Choosing moments to bound the energy of tropone in the Pariser–Parr–Pople model

The molecule is C₇H₆O, with the SMILES O=C1C=CC=CC=C1. Its eight heavy atoms, numbered in that order, have one π orbital each, and the eight bonds are 1–2–…–8 and 2–8. The Hamiltonian is H = −t Σ hᵢⱼ + Σ εᵢnᵢ + U Σ nᵢ↑nᵢ↓ + Σ Vᵢⱼ(nᵢ − 1)(nⱼ − 1), where hᵢⱼ = Σσ (c†ᵢσ cⱼσ + h.c.) hops along a bond. Here t = 2.4 eV and U = 11.13 eV. The site energy εᵢ is −4 eV on oxygen 1, and 0 elsewhere. The geometry is idealized as flat, with bonds of 1.4 Å, regular rings and radial bonds from the rings. The last sum has each pair of atoms once. At r Å apart, Vᵢⱼ is the Mataga–Nishimoto form U/(1 + Ur/14.4) rounded to 0.01 eV, which at the shortest distances gives 5.35 eV at 1.40 Å, 3.93 eV at 2.37 Å and 3.77 eV at 2.523 Å.

E₀ is the lowest energy of this finite lattice model with eight π electrons. Which of 11 families of constraints raise a lower bound on it most cheaply?

Bounds are rounded outwards (lower ones down, upper ones up), and in the table of candidates, shares between 1.5% and 2% are rounded down. Unless stated otherwise, gaps and percentages come from the printed numbers.

The Hückel levels are −5.805, −4.263, −2.993, −2.240, 1.068, 1.372, 4.325 and 4.537 eV, so eight free electrons close a shell below a gap of 3.308 eV, at a total of −30.60 eV. With the interaction, the best determinant found, which breaks spin symmetry with |n↑ − n↓| up to 0.48, gives E₀ ≤ −17.222 eV, and a Lanczos vector of spin 0 over 4900 determinants gives E₀ ≤ −19.064 eV. Their difference, 1.842 eV, serves as the correlation energy.

A ground state makes the matrix ⟨A†B⟩ positive semidefinite for A, B in any list of operators, and has ⟨A†(Σnᵢ − 8)⟩ = 0, so the least ⟨H⟩ under these conditions is a lower bound. The first list has 1, cᵢσ, nᵢ, nᵢ↑nᵢ↓, cᵢ↑cᵢ↓, the spins Sᵢ and their adjoints. Averaging over spin rotations and the symmetry (3↔8, 4↔7, 5↔6) leaves 119 unknown moments, and the bound is −27.743 eV. No state has the optimal moments found. They make atom 2 empty, single and double with probabilities p₀ = 0.000, p₁ = 1.000 and p₂ = 0.000, for which Cauchy–Schwarz limits √(⟨h₁₂⟩² + ⟨h₂₃⟩² + ⟨h₂₈⟩²) to √(8p₁)(√p₀ + √p₂) = 0.00, yet they have √(1.620² + 0.816² + 0.816²) = 1.99.

At atom 2 the equations of motion are
  [c₂↑, H] = −2.4c₁↑ − 2.4c₃↑ − 2.4c₈↑ + 11.13n₂↓c₂↑ + φc₂↑,
  [n₂↓c₂↑, H] = 11.13n₂↓c₂↑ + φn₂↓c₂↑ − 2.4(n₂↓c₁↑ − S⁻₂c₁↓ + c†₁↓c₂↑c₂↓) − 2.4(n₂↓c₃↑ − S⁻₂c₃↓ + c†₃↓c₂↑c₂↓) − 2.4(n₂↓c₈↑ − S⁻₂c₈↓ + c†₈↓c₂↑c₂↓),
where φ = 5.35(n₁ − 1) + 5.35(n₃ − 1) + 5.35(n₈ − 1) + 3.77(n₄ − 1) + … is the potential of the other atoms.
They suggest some of these 11 candidates, each taken together with adjoints, spin-rotated images and i ↔ j:
- Hubbard operators: nᵢ↓cᵢ↑ on the 8 atoms
- bond hops: c†ᵢσ cⱼσ′ on the 8 bonds
- bond pairs: cᵢσ cⱼσ′ on the 8 bonds
- spin-dressed electrons: Sᶻᵢcⱼ↑ + S⁻ᵢcⱼ↓ on the 8 bonds
- pair-dressed holes: c†ⱼ↓cᵢ↑cᵢ↓ on the 8 bonds
- spin-3/2 operators: S⁺ᵢcⱼ↓ on the 8 bonds
- electron triples: cᵢ↑cᵢ↓cⱼ↑ on the 8 bonds
- distant charge dressings: nᵢcₖ↑ on the 9 pairs i, k two bonds apart
- distant hops: c†ᵢσ cₖσ′ on the 9 pairs i, k two bonds apart
- three-site operators: the spin-½ parts of c†cc, one factor per atom, on the 9 connected triples
- three-site density matrices: ρ ⪰ 0 on the 9 connected triples

Each round tries every candidate left. The table gives the share of the remaining gap that it closes, and in brackets the moments that it adds. Of those that close at least 2% and a third of the round's largest share, the best per added moment is kept. A row ends when its family is kept. We stop after six rounds. Figures for sets whose bounds aren't printed use unrounded values.

candidate | round 1 | round 2 | round 3 | round 4 | round 5 | round 6
Hubbard operators | 73% (45)
bond hops | 80% (141) | 43% (132)
bond pairs | 43% (65) | 0.4% (56) | 5% (46) | 14% (46)
spin-dressed electrons | 0% (117) | 20% (151) | 35% (137)
pair-dressed holes | 44% (108) | 3% (147) | 18% (137) | 21% (217) | 10% (208) | 8% (199)
spin-3/2 operators | 0% (83) | 0% (73) | 0.1% (59) | 1% (40) | 1% (40) | 1% (40)
electron triples | 0% (83) | 1% (73) | 1% (68) | 3% (63) | 1% (54) | 0.4% (54)
distant charge dressings | 1.5% (138) | 22% (175) | 8% (157) | 11% (273) | 9% (273) | 12% (246)
distant hops | 1% (162) | 1% (153) | 32% (232) | 26% (209) | 22% (190)
three-site operators | 0% (680) | 6% (829) | 35% (747) | 39% (1050) | 39% (1021) | 33% (950)
three-site density matrices | 66% (342) | 34% (314) | 25% (272) | 28% (235) | 18% (226) | 8% (226)

round | added | moments | largest block | seconds for the kept set | E₀ ≥ | gap/correlation energy
1 | Hubbard operators | 164 | 10 | 0.2 | −21.367 | 125%
2 | bond hops | 296 | 19 | 0.4 | −20.386 | 72%
3 | spin-dressed electrons | 433 | 19 | 0.8 | −19.925 | 47%
4 | bond pairs | 479 | 19 | 0.8 | −19.808 | 40%
5 | distant hops | 669 | 28 | 1.6 | −19.645 | 32%
6 | distant charge dressings | 915 | 28 | 2.4 | −19.578 | 28%

The distant charge dressings work together with the Hubbard operators: they raise the bound by 0.133 eV in round 1, but by 0.506 eV in round 2. Once the Hubbard operators are in, the gain from bond hops falls from 6.981 eV to 0.981 eV. Leaving one family out of the final set multiplies its gap by 1.30 (Hubbard operators), 2.5 (bond hops), 1.56 (spin-dressed electrons), 1.09 (bond pairs), 1.32 (distant hops) and 1.13 (distant charge dressings).

Here are some uncertified moments of the optima found, beside the symmetry-averaged trial state's. Some spin correlations are left out.

moment | round 1 | round 2 | round 6 | trial state
⟨n₁⟩ | 1.339 | 1.329 | 1.395 | 1.407
⟨n₂⟩ | 0.872 | 0.871 | 0.855 | 0.820
⟨n₃⟩ | 0.962 | 0.964 | 0.945 | 0.949
⟨n₄⟩ | 0.964 | 0.967 | 0.963 | 0.963
⟨n₅⟩ | 0.969 | 0.969 | 0.967 | 0.974
⟨n₁↑n₁↓⟩ | 0.357 | 0.351 | 0.416 | 0.434
⟨n₂↑n₂↓⟩ | 0.141 | 0.134 | 0.125 | 0.114
⟨n₃↑n₃↓⟩ | 0.108 | 0.103 | 0.118 | 0.130
⟨n₄↑n₄↓⟩ | 0.137 | 0.127 | 0.132 | 0.141
⟨n₅↑n₅↓⟩ | 0.131 | 0.119 | 0.131 | 0.143
⟨h₁₂⟩ | 1.326 | 1.354 | 1.369 | 1.446
⟨h₂₃⟩ | 0.933 | 0.911 | 0.853 | 0.781
⟨h₃₄⟩ | 1.296 | 1.294 | 1.343 | 1.429
⟨h₄₅⟩ | 1.148 | 1.090 | 1.012 | 0.925
⟨h₅₆⟩ | 1.239 | 1.236 | 1.300 | 1.383
⟨S₁·S₂⟩ | – | – | −0.269 | −0.302
⟨S₂·S₃⟩ | – | – | −0.122 | −0.088
⟨S₃·S₄⟩ | – | – | −0.355 | −0.371
⟨S₄·S₅⟩ | – | – | −0.211 | −0.158

The mean occupations per one-electron orbital, each rounded on its own, are:

level | round 1 | round 2 | round 6 | trial state
−5.805 | 1.925 | 1.930 | 1.919 | 1.930
−4.263 | 1.909 | 1.892 | 1.885 | 1.900
−2.993 | 1.927 | 1.898 | 1.886 | 1.885
−2.240 | 1.610 | 1.559 | 1.677 | 1.665
1.068 | 0.337 | 0.352 | 0.222 | 0.184
1.372 | 0.228 | 0.300 | 0.281 | 0.297
4.325 | 0.029 | 0.029 | 0.067 | 0.069
4.537 | 0.036 | 0.039 | 0.063 | 0.069

With the multipliers checked in interval arithmetic, the families kept give −19.578 ≤ E₀ ≤ −19.064 eV.